Free energy of the two-species Widom–Rowlinson gas on the edge-decorated honeycomb lattice

The infinite edge-decorated honeycomb lattice has sites A to E in each cell (x,y). The bonds are A–B, A–C, A–E(0,−1), B–D(−1,0), C–D, D–E and their translates, where a bare letter means cell 0. Each site is empty (0, with n = 0) or holds a particle a or b (n = 1). cᵢⱼ is 1 for two particles of different species and otherwise 0. The Boltzmann weight has a factor (1 − cᵢⱼ) for each bond and 10^nᵢ for each site. Z sums these weights on a box of N sites with free boundaries. Bound p = lim (ln Z)/N, which is −βf per site.

Bounds are rounded outwards (lower ones down, upper ones up), and the gaps between them come from the printed numbers.

Give the states 0, a, b independent probabilities (1/11, 10/11, 0) on every site, which breaks no exclusion. By Gibbs–Bogoliubov, p is at least any state's entropy plus its mean log weight, here 0.3046 + (10/11) ln 10, so p ≥ 2.3978.

Order the sites by y, then x, then letter, and write the weight as a product of one factor W per site, which depends on that site and on a few earlier ones, its shield. Summing over the last site turns its W into a number R(shield), and so on backwards, so each site multiplies Z by between min R and max R. Moving a positive factor from some sites in one W to their translates in another leaves p unchanged, and can make R more even. Each site is numbered 0, and its shield 1, 2, … is the first k of its list, but always includes those before the semicolon, with which it interacts.
A: E(0,−1); D(−1,0), E(1,−1), E(−1,0), E(2,−1), E(−2,0)
B: A, D(−1,0);
C: A; E(1,−1), E(−1,0), E(2,−1), E(−2,0), E(3,−1)
D: C; E(1,−1), E(−1,0), E(2,−1), E(−2,0), E(3,−1)
E: D; E(−1,0), E(2,−1), E(1,−1), E(−2,0), E(3,−1)
Shield states are listed up to permuting the species. States that break an exclusion within the shield cannot occur, and are left out.

With nothing moved, only the sites that interact with site 0 matter.
A: W = (1 − c₀₁) · 10^n₀, so R(0) = 1 + 2×10 = 21, R(a) = 1 + 10 = 11.
B: W = (1 − c₀₁)(1 − c₀₂) · 10^n₀, so R(00) = 1 + 2×10 = 21, R(0a) = R(a0) = R(aa) = 1 + 10 = 11, R(ab) = 1.
C: W = (1 − c₀₁) · 10^n₀, so R(0) = 1 + 2×10 = 21, R(a) = 1 + 10 = 11.
D: W = (1 − c₀₁) · 10^n₀, so R(0) = 1 + 2×10 = 21, R(a) = 1 + 10 = 11.
E: W = (1 − c₀₁) · 10^n₀, so R(0) = 1 + 2×10 = 21, R(a) = 1 + 10 = 11.
Hence 11 × 1 × 11 × 11 × 11 ≤ e^(5p) ≤ 21 × 21 × 21 × 21 × 21, and 1.918 ≤ p ≤ 3.045.

At k = 1, move factors from 1 of A to 0 of E; 2 of B to 0 of D; 1 of C to 0 of A; 1 of D to 0 of C and 1 of E to 0 of D.
A: W = (1 − c₀₁) · 10^n₀ · (9/5)^(−n₀ + n₁), so R(0) = 1 + 2×50/9 = 109/9, R(a) = 9/5 + 10 = 59/5.
B: W = (1 − c₀₁)(1 − c₀₂) · 10^n₀ · (5/2)^n₂, so R(00) = 1 + 2×10 = 21, R(0a) = R(aa) = 5/2 + 25 = 55/2, R(a0) = 1 + 10 = 11, R(ab) = 5/2.
C: W = (1 − c₀₁) · 10^n₀ · (9/5)^n₁ · (3/5)^n₀, so R(0) = 1 + 2×6 = 13, R(a) = 9/5 + 54/5 = 63/5.
D: W = (1 − c₀₁) · 10^n₀ · (2/5)^n₀ · (5/3)^n₁ · (5/9)^n₀, so R(0) = 1 + 2×20/9 = 49/9, R(a) = 5/3 + 100/27 = 145/27.
E: W = (1 − c₀₁) · 10^n₀ · (5/9)^(n₀ − n₁), so R(0) = 1 + 2×50/9 = 109/9, R(a) = 9/5 + 10 = 59/5.
Hence 59/5 × 5/2 × 63/5 × 145/27 × 59/5 ≤ e^(5p) ≤ 109/9 × 55/2 × 13 × 49/9 × 109/9, and 2.013 ≤ p ≤ 2.513.

At k = 2, move factors from 1 of B to 0 of A; 2 of B to 0 of D; 1 of C to 0 of A; 1 of D to 0 of C; 1 of E to 0 of D; 1,2 of B to 0,2 of A and 1,2 of A to 2,0 of D.
A: W = (1 − c₀₁) · 10^n₀ · (8/15)^(n₀ − n₀n₂) · (6/11)^n₀ · (13/5)^c₁₂ · (1/11)^c₀₂, so R(00) = 1 + 2×32/11 = 75/11, R(0a) = 1 + 60/11 + 60/121 = 841/121, R(a0) = 1 + 32/11 = 43/11, R(aa) = 1 + 60/11 = 71/11, R(ab) = 13/5 + 156/121 = 2353/605.
B: W = (1 − c₀₁)(1 − c₀₂) · 10^n₀ · (15/8)^(n₁ − n₁n₂ + n₂) · 11^c₁₂, so R(00) = 1 + 2×10 = 21, and otherwise R = 165/8.
C: W = (1 − c₀₁) · 10^n₀ · (11/6)^n₁ · (4/7)^n₀, so R(00) = R(0a) = 1 + 2×40/7 = 87/7, R(a0) = R(aa) = R(ab) = 11/6 + 220/21 = 517/42.
D: W = (1 − c₀₁) · 10^n₀ · (8/15)^(2n₀) · (7/4)^n₁ · (5/13)^c₀₂, so R(00) = 1 + 2×128/45 = 301/45, R(0a) = 1 + 128/45 + 128/117 = 321/65, R(a0) = R(aa) = 7/4 + 224/45 = 1211/180, R(ab) = 7/4 + 224/117 = 1715/468.
E: W = (1 − c₀₁) · 10^n₀ · (15/8)^n₁, so R(00) = R(0a) = 1 + 2×10 = 21, R(a0) = R(aa) = R(ab) = 15/8 + 75/4 = 165/8.
Hence 2353/605 × 165/8 × 517/42 × 1715/468 × 165/8 ≤ e^(5p) ≤ 841/121 × 21 × 87/7 × 1211/180 × 21, and 2.244 ≤ p ≤ 2.491.

Next, arbitrary moved factors are optimized for each side separately, the lower one by a local search. The upper bound is then the Markov entropy decomposition, which replaces the entropy per site by that of a site given its shield. Gaps are relative to Δ ≈ 2.41, the midpoint of the best bounds.
k | shield states | p ≥ | p ≤ | gap/Δ | time
1 | 13 | 2.402 | 2.479 | 3.2% | 0.1 s
2 | 25 | 2.406 | 2.439 | 1.4% | 0.2 s
3 | 61 | 2.406 | 2.423 | 0.71% | 0.3 s
4 | 160 | 2.4065 | 2.4133 | 0.28% | 0.6 s
5 | 466 | 2.4065 | 2.4117 | 0.22% | 2 s
6 | 1,384 | 2.4065 | 2.4093 | 0.12% | 27 s

The table's best lower bound uses factors that break the symmetry as the product state does. The symmetric ones found give only 2.385. The Bethe approximation, 2.4067, is not excluded by the bounds. At k = 5, the upper bound is 3.045 with nothing moved, 2.4787 with one-site factors, 2.4168 with pairs, 2.4118 with triples and 2.4117 with four-site factors, as with all factors.

The local distribution that attains the k = 6 upper bound has, uncertified, ⟨nᵢ⟩ = 0.880, against 0.909 in the product state. With the weight 10^(nᵢ) changed to w^(nᵢ), w = 25/3 gives p ≤ 2.2517 and w = 12 gives p ≤ 2.5721. As p is convex in ln w, with slope ⟨nᵢ⟩, chords to p ≥ 2.4065 prove 0.849 ≤ ⟨nᵢ⟩ ≤ 0.909, averaged over sites. For the entropy s = p − ⟨nᵢ⟩ ln(10) that means 0.31 ≤ s ≤ 0.46, out of ln 3 = 1.099.